A moment bootstrap for the attractive Hubbard model on the anisotropic triangular lattice at n = 6/5

Spin-½ electrons move on an infinite two-dimensional lattice. The bond vectors, in the lattice basis, are of two types:
  α (sides): (1,0), (0,1), with t = 1
  β (one diagonal): (1,1), with t = 0.8
Each site has six bonds.

  H = −Σ_bonds t T_ij + Σ_sites U d_i,

with T_ij = Σ_σ (c†_iσ c_jσ + h.c.), n_i = n_i↑ + n_i↓ and d_i = n_i↑ n_i↓. Here U = −6. There are n = 6/5 electrons per site, and e is the ground-state energy per site. Which families of operators raise the lower bound on e most?

Bounds on e are rounded outwards (lower ones down, upper ones up). Gaps and percentages come from the rounded bounds.

For any operators O_a, the matrix ⟨O_a† O_b⟩ is positive semidefinite. The expectation values (moments) of a ground state averaged over the symmetries of H obey this. So the least energy of all symmetric moments that do, and that have the given density, is a lower bound, which a sum of squares certifies. Sites are named by position, so 10 is the site at (1,0). The equation of motion
  [c↑(11), H] = −0.8 [c↑(00) + c↑(22)] − [c↑(01) + c↑(10) + c↑(12) + c↑(21)] − 6 n↓(11) c↑(11)
suggests which O to try.

Positive density matrices on single bonds, kept throughout, give e ≥ −7.0380. At that optimum the amplitudes g = ⟨c†_i↑ c_j↑⟩ around a site have Σg² = 6 × 0.3864² ≈ 0.896, above Pauli's limit ⟨n↑⟩(1 − ⟨n↑⟩) = 0.600 × 0.400 ≈ 0.240. Operators are taken from windows: those of radius 0 to 2, counted in bonds, around the sites 00 01 11 hold 3, 12 and 27 sites. Taking as O every c_i and c†_i in the largest window gives −5.2160. That optimum has Σg² = 4 × 0.1585² + 2 × 0.1394² ≈ 0.139. The site is empty, spin up, spin down or doubly occupied with probabilities 0.384, 0.016, 0.016 and 0.584, for which Cauchy–Schwarz allows 0.016(√0.384 + √0.584)² ≈ 0.031, so no state has these moments. Adding b_iσ = (2n_i,−σ − 1)c_iσ gives −4.5190. With windows of radius 0, 1 and 2 this bound is −5.2359, −4.5682 and −4.5190.

Upper bounds come from trial states. Uncorrelated sites, filled at random so as to minimize just the on-site terms, have energy −3.6. A BCS state (on-site pair amplitudes up to 0.40) gives e ≤ −4.2619. Separate strips holding 5/6 of the bonds, in matrix-product states of bond dimension 120, give e ≤ −4.2097. A gap is the distance from a lower bound to −4.2619, relative to the energy −3.6 + 4.2619 = 0.6619 gained over the uncorrelated sites.

Each round now tries every remaining family and keeps the best. One-site operators fill the window of radius 1, and the others that of radius 0, which has 3 bonds. Here a pair i, j is a bond; a triple i, j, k is any three connected sites; ñ_i = n_i − 1; S is the spin. Adjoints and all spin components are included. The 4-site ρ is the density matrix of the sites 00 01 10 11. A ground state also has ⟨[H, O]⟩ = 0, which is tried for number-conserving O of low degree whose equation needs no new moments. Each entry is the rise of the rounded lower bound, in percent of the distance 0.2571 from −4.5190 to the upper bound, and 0 stands for anything under 0.05.
family | new moments at first | round 1 | round 2 | round 3 | round 4 | round 5 | round 6
{n_i, n_i², S_i, c†_i c_j} | 68 | 0 | 0 | 0 | 0 | 0 | 0
{c_i c_i, c_i c_j} | 23 | 0 | 0 | 0 | 0 | 0 | 0
ñ_i c_j | 89 | 5.0 | kept | kept | kept | kept | kept
S_i c_j | 90 | 2.2 | 2.2 | 2.5 | kept | kept | kept
c†_i c_j c_j | 92 | 1.9 | 5.1 | kept | kept | kept | kept
S_i S_j | 2 | 0 | 0 | 0 | 0 | 0 | 0
ñ_i ñ_j | 2 | 0 | 0 | 0 | 0 | 0 | 0
S_i b_j | 90 | 0.9 | 2.2 | 0.7 | 1.5 | 1.2 | kept
c†_i c_j c_k | 157 | 0 | 0.5 | 0.8 | 1.1 | 0.6 | 0.3
ñ_i ñ_j c_k | 91 | 0 | 0.6 | 0.8 | 0.5 | 0.3 | 0.4
4-site ρ | 283 | 0 | 0.3 | 0.7 | 1.6 | kept | kept
⟨[H, O]⟩ = 0 | 0 | no equations | no equations | no equations | 0.4 | 0.5 | 0.3
Once ñ_i c_j is in, the gain from c†_i c_j c_j grows from 1.9% to 5.1%. Once ñ_i c_j is in, the gain from S_i b_j grows from 0.9% to 2.2%. Most of what S_i b_j offered in round 2 is also supplied by c†_i c_j c_j.

In the ladder each row adds to those above it. The last columns are some uncertified means at one optimum. Sums and limits use their unrounded values.
added | moments | largest matrix | seconds for this solve alone | lower bound | gap | d_i | T_ij on α | T_ij on β | S_i·S_j on α | S_i·S_j on β | Σg² | its Cauchy–Schwarz limit
bonds only | 18 | 4 | <0.1 | −7.0380 | 419% | 0.452 | 1.545 | 1.545 | −0.222 | −0.222 | 0.896 | 0.204
c_i | 42 | 27 | <0.1 | −5.2160 | 144% | 0.584 | 0.634 | 0.558 | −0.025 | −0.021 | 0.139 | 0.031
b_i | 90 | 54 | 0.1 | −4.5190 | 39% | 0.526 | 0.540 | 0.354 | −0.036 | −0.020 | 0.089 | 0.124
ñ_i c_j | 179 | 60 | 0.2 | −4.5061 | 37% | 0.524 | 0.541 | 0.347 | −0.040 | −0.024 | 0.088 | 0.126
c†_i c_j c_j | 267 | 66 | 0.2 | −4.4929 | 35% | 0.521 | 0.537 | 0.365 | −0.036 | −0.024 | 0.089 | 0.131
S_i c_j | 355 | 72 | 0.3 | −4.4864 | 34% | 0.522 | 0.533 | 0.364 | −0.021 | −0.012 | 0.088 | 0.130
4-site ρ | 604 | 72 | 1 | −4.4823 | 33% | 0.521 | 0.535 | 0.358 | −0.023 | −0.012 | 0.088 | 0.131
S_i b_j | 677 | 78 | 1 | −4.4791 | 33% | 0.521 | 0.534 | 0.357 | −0.023 | −0.013 | 0.087 | 0.131
ñ_i ñ_j c_k | 747 | 81 | 1 | −4.4781 | 33% | 0.521 | 0.535 | 0.355 | −0.024 | −0.013 | 0.087 | 0.132
all the others at once | 968 | 87 | 2 | −4.4737 | 32% | 0.522 | 0.531 | 0.351 | −0.023 | −0.013 | 0.086 | 0.130
A spin with six neighbours has Σ_j S_i·S_j ≥ −2. In the row 'c_i', a site holds a spin with probability 0.032, which allows −0.064, yet the sum is −0.140. The later rows respect this to 0.01.

From the bound −4.4781 after round 6, leaving out c_i costs 0.3831; b_i costs 0.2705; ñ_i c_j costs 0.0108; c†_i c_j c_j costs 0.0097; S_i c_j costs 0.0095; S_i b_j costs 0.0035; 4-site ρ costs 0.0022; ñ_i ñ_j c_k costs 0.0010.

The gap 0.2118 of the best bound splits among the terms of H by the difference of their uncertified means:
term | coefficient per site | mean in the bound | in the best trial state | part of the gap
d_i | −6 | 0.5218 | 0.5221 | −0.002
T_ij on α bonds | −2 | 0.531 | 0.440 | 0.182
T_ij on β bonds | −0.8 | 0.351 | 0.311 | 0.032

Result: −4.4737 ≤ e ≤ −4.2619, a gap of 32%.